Forces and potentials from energy bounds for ¹A′ and ³A′ in Be₂Li⁹⁺ (isosceles triangle with apex angle 120°, R = 0.8 bohr)

Two electrons move in the continuum around fixed nuclei: Be(1) and Li are each a distance R from Be(2), at an angle of 120°, where R = 0.8. In atomic units Ĥ = h₁ + h₂ + 1/r₁₂, with h = −∇²/2 − 4/r_Be(1) − 4/r_Be(2) − 3/r_Li. Energies omit the nuclear repulsion, 12/0.8 + 16/0.8 + 12/1.386 ≈ 43.66. The point group is Cs, with Be(1) at (0.65, 0, 0), Be(2) at (−0.12, −0.23, 0) and Li at (−0.70, 0.31, 0). In each of the sectors ¹A′ (totally symmetric) and ³A′, the levels are E₀ ≤ E₁ ≤ …, with each multiplet counted once. What does an enclosure of E₀ prove about the exact state?

Bounds are rounded outwards (lower ones and ρ down, upper ones up), and the factor 2λ + 2c − s is rounded up. Relative widths come from the printed numbers.

Certified lower bounds on the levels of h include −17.354 (1a′), −14.252 (2a′) and −11.435 (3a′). Their sums bound the levels of Ĥ, as the repulsion is positive. Bazley's projection, 1/r₁₂ ≥ (Q r₁₂ Q)⁻¹ with Q spanned by the pairs of 37 orbitals, restores part of it:

sector | some low configurations without repulsion | Bazley's E₀ ≥ | Bazley's E₁ ≥
¹A′ | (1a′)² −34.708, 1a′ 2a′ −31.606, 1a′ 3a′ −28.789 | −32.823 | −29.687
³A′ | 1a′ 2a′ −31.606, 1a′ 3a′ −28.789, 2a′ 3a′ −25.687 | −30.440 | −27.688

A normalized ψ of K correlated Gaussians has λ = ⟨Ĥ⟩ and r = (Ĥ − λ)ψ. Even with half its kinetic energy, h is certified to stay above −27. So with T the electrons' kinetic energy and any s > 0, Ĥ + c ≥ (T + s)/2 for c = 54 + s/2. Given ρ ≤ E₁ and μ ≥ ⟨r|(Ĥ + c)⁻¹|r⟩, the weighted Temple inequality bounds λ − E₀ by ε = μ(ρ + c)/(ρ − λ). Where Bazley's bound on E₀ is closer, ε is the distance to that. The part χ of ψ orthogonal to the exact state lies above ρ and has ⟨χ|Ĥ − E₀|χ⟩ ≤ ε, so ‖χ‖² ≤ b = ε/(ρ − λ) and ⟨χ|T|χ⟩ ≤ τ = 2ε + (2λ + 2c − s)b. By hydrogen's inequality ⟨χ|1/r|χ⟩ ≤ ‖χ‖‖∇χ‖, its 1/r₁₂ is at most √(bτ), and its Σ1/r over both electrons twice that. For an operator A ≥ 0, √⟨A⟩ obeys the triangle inequality, so the exact mean lies between the two values (√⟨ψ|A|ψ⟩ ± √⟨χ|A|χ⟩)², once the larger is divided by 1 − b. Each step is rounded outwards, with μ covering the rounding of λ, and each ± has one more unit in its last digit for the rounding of the root before it.

¹A′ has ρ = −29.687, s = 10 and c = 59. Some smaller bases give:

K | λ | μ | ε | b | τ | √(T in ψ) ± √τ | exact T
32 | −32.666 | 0.0310 | 0.157 | 0.0528 | 2.57 | 3.73 ± 1.62 | [4, 31]
64 | −32.6771 | 0.00452 | 0.0444 | 0.0149 | 0.725 | 3.731 ± 0.853 | [8, 22]
128 | −32.67878 | 0.000476 | 0.00467 | 0.00157 | 0.0764 | 3.731 ± 0.278 | [11.9, 16.1]

At K = 256 (45 s), λ = −32.678941 and μ = 5.13×10⁻⁵. Rounding up, ε = 0.000503, b = 0.000503/2.991941 = 0.000169, τ = 2·0.000503 + 42.65·0.000169 = 0.00822 and √(bτ) = 0.00118.

A | mean in ψ | its root ± √(bound in χ) | exact mean | relative width
T | 13.92115 | 3.7311 ± 0.0908 | [13.2, 14.7] | 11%
1/r₁₂ | 1.85107 | 1.3605 ± 0.0345 | [1.75, 1.95] | 11%
Σ1/r_Be(1) | 4.13701 | 2.0340 ± 0.0487 | [3.94, 4.34] | 9.7%
Σ1/r_Be(2) | 6.17023 | 2.4840 ± 0.0487 | [5.93, 6.42] | 7.9%
Σ1/r_Li | 2.40740 | 1.5516 ± 0.0487 | [2.25, 2.57] | 13%

³A′ has ρ = −27.688, s = 10 and c = 59. Some smaller bases give:

K | λ | μ | ε | b | τ | √(T in ψ) ± √τ | exact T
32 | −30.379 | 0.0238 | 0.061 | 0.0227 | 1.20 | 4.17 ± 1.11 | [9, 29]
64 | −30.3885 | 0.00317 | 0.0368 | 0.0137 | 0.721 | 4.165 ± 0.851 | [10, 26]
128 | −30.38960 | 0.000384 | 0.00446 | 0.00166 | 0.0874 | 4.165 ± 0.297 | [14.9, 20.0]

At K = 256 (47 s), λ = −30.389730 and μ = 4.56×10⁻⁵. Rounding up, ε = 0.000529, b = 0.000529/2.701730 = 0.000196, τ = 2·0.000529 + 47.23·0.000196 = 0.0104 and √(bτ) = 0.00143.

A | mean in ψ | its root ± √(bound in χ) | exact mean | relative width
T | 17.3443 | 4.165 ± 0.103 | [16.4, 18.3] | 11%
1/r₁₂ | 1.16289 | 1.0784 ± 0.0380 | [1.08, 1.25] | 15%
Σ1/r_Be(1) | 5.25556 | 2.2925 ± 0.0536 | [5.01, 5.51] | 9.5%
Σ1/r_Be(2) | 5.19307 | 2.2788 ± 0.0536 | [4.95, 5.45] | 9.6%
Σ1/r_Li | 2.36747 | 1.5387 ± 0.0536 | [2.20, 2.54] | 14%

The total energy E is E₀ ∈ [λ − ε, λ] plus the centres' own [43.6602, 43.6603]. The virial theorem gives the force on a uniform stretch, −R dE/dR = E + ⟨T⟩:

state | E | E + ⟨T⟩ | dE/dR | the frame tends to
¹A′ | [10.9807, 10.9814] | [24.1807, 25.6814] | [−32.2, −30.2] | expand
³A′ | [13.2699, 13.2706] | [29.6699, 31.5706] | [−39.5, −37.0] | expand

The exact means are ordered (with overlapping ones in braces) as follows.
T: ¹A′ < ³A′
1/r₁₂: ³A′ < ¹A′
Σ1/r_Be(1): ¹A′ < ³A′
Σ1/r_Be(2): ³A′ < ¹A′
Σ1/r_Li: {³A′, ¹A′}